Free energy of the lattice gas on the face-centred cubic lattice with two types of bond

The infinite face-centred cubic lattice has a site at each integer (x,y,z). Sites that differ by (0,1,0), (0,0,1), (1,−1,0) or (1,0,−1) share a bond of type 1, and those that differ by (1,0,0) or (0,1,−1) share a bond of type 2. Each site holds n = 0 or 1 particles. The Boltzmann weight has a factor (11/10)^(nᵢnⱼ) for each bond of type 1, (1/4)^(nᵢnⱼ) for each bond of type 2 and (1/2)^nᵢ for each site. Z sums these weights on a box of N sites with free boundaries. Bound p = lim (ln Z)/N, which is −βf per site.

Bounds are rounded outwards (lower ones down, upper ones up), and the gaps between them come from the printed numbers.

Give the states 0, 1 independent probabilities (14/17, 3/17) on every site. By Gibbs–Bogoliubov, p is at least any state's entropy plus its mean log weight, here 0.46600 + 0.12457 ln(11/10) + 0.06228 ln(1/4) + (3/17) ln(1/2), so p ≥ 0.2692.

Order the sites by z, then y, then x, and write the weight as a product of one factor W per site, which depends on that site and on a few earlier ones, its shield. Summing over the last site turns its W into a number R(shield), and so on backwards, so each site multiplies Z by between min R and max R. Moving a positive factor from some sites in one W to their translates in another leaves p unchanged, and can make R more even. Site 0 is the origin, and its shield is the first k of 1, 2, … = (−1,0,0), (1,−1,0), (0,−1,0), (0,1,−1), (1,0,−1), (0,0,−1), (1,1,−1), (2,−1,0), (0,2,−1), (2,1,−1), (−1,2,−1), (2,0,−1), (1,2,−1), (−2,0,0).

With nothing moved, only the sites that interact with site 0 matter.
W = (11/10)^(n₀n₂ + n₀n₃ + n₀n₅ + n₀n₆) · (1/4)^(n₀n₁ + n₀n₄) · (1/2)^n₀. The 64 sums run from R(100100) = 1 + 0.031 = 1.031 to R(011011) = 1 + 0.732 = 1.732.
Hence, rounding outwards, 1.031 ≤ e^p ≤ 1.733, and 0.030 ≤ p ≤ 0.550.

At k = 6, move factors from 1 to 0; 4 to 0 and 2,5 to 0,4.
W = (11/10)^(n₀n₂ + n₀n₃ + n₀n₅ + n₀n₆) · (1/4)^(n₀n₁ + n₀n₄) · (1/2)^n₀ · (5/6)^(2n₀ − n₁ − n₄) · (43/42)^(n₀n₄ − n₂n₅). The 64 sums run from R(110010) = 1.172 + 0.123 = 1.295 to R(101111) = 1.440 + 0.043 = 1.483.
Hence, rounding outwards, 1.295 ≤ e^p ≤ 1.483, and 0.258 ≤ p ≤ 0.395.

At k = 7, move factors from 1 to 0; 4 to 0; 7 to 0; 6 to 0 and 1,4 to 0,7.
W = (11/10)^(n₀n₂ + n₀n₃ + n₀n₅ + n₀n₆) · (1/4)^(n₀n₁ + n₀n₄) · (1/2)^n₀ · (7/9)^(2n₀ − n₁ − n₄) · (23/22)^(n₀ − n₇) · (35/34)^(n₀ − n₆) · (7/6)^(n₀n₇ − n₁n₄). The 128 sums run from R(0000011) = 0.929 + 0.388 = 1.317 to R(1111100) = 1.417 + 0.038 = 1.455.
Hence, rounding outwards, 1.317 ≤ e^p ≤ 1.456, and 0.275 ≤ p ≤ 0.376.

Next, arbitrary moved factors are optimized for each side separately, the lower one by a local search. The upper bound is then the Markov entropy decomposition, which replaces the entropy per site by that of a site given its shield. Gaps are relative to Δ = p + 0.2513, the gain over uniformly random states, which is 0.559 at the midpoint of the best bounds.
k | shield states | p ≥ | p ≤ | gap/Δ | time
6 | 64 | 0.296 | 0.338 | 7.5% | 0.2 s
7 | 128 | 0.299 | 0.312 | 2.3% | 0.3 s
8 | 256 | 0.301 | 0.312 | 2.0% | 0.4 s
9 | 512 | 0.3015 | 0.3112 | 1.7% | 0.8 s
10 | 1,024 | 0.3037 | 0.3101 | 1.1% | 1 s
11 | 2,048 | 0.3052 | 0.3097 | 0.81% | 2 s
12 | 4,096 | 0.3068 | 0.3093 | 0.45% | 4 s
13 | 8,192 | 0.3069 | 0.3092 | 0.41% | 11 s
14 | 16,384 | 0.3070 | 0.3091 | 0.38% | 33 s

Adding (1,1,−1) at k = 7 divides the gap by 3.2. The Bethe approximation, 0.3073, is not excluded by the bounds. At k = 9, the upper bound is 0.550 with nothing moved, 0.3453 with one-site factors, 0.3119 with pairs and 0.3112 with triples, as with all factors.

The local distribution that attains the k = 14 upper bound has, uncertified, ⟨nᵢnⱼ⟩ = 0.047 on type 1, ⟨nᵢnⱼ⟩ = 0.014 on type 2 and ⟨nᵢ⟩ = 0.211, against 0.031, 0.031 and 0.176 in the product state. With the weight (1/2)^(nᵢ) changed to w^(nᵢ), the bounds on p are these.
w | product state ≥ | k = 9 ≥ | k = 9 ≤
1/5 | 0.140 | 0.1541 | 0.1566
1/3 | 0.204 | 0.2273 | 0.2328
2/5 | 0.231 | 0.2588 | 0.2660
1/2 | 0.269 | 0.3015 | 0.3112
3/5 | 0.302 | 0.339 | 0.353
2/3 | 0.323 | 0.363 | 0.378
4/5 | 0.362 | 0.406 | 0.424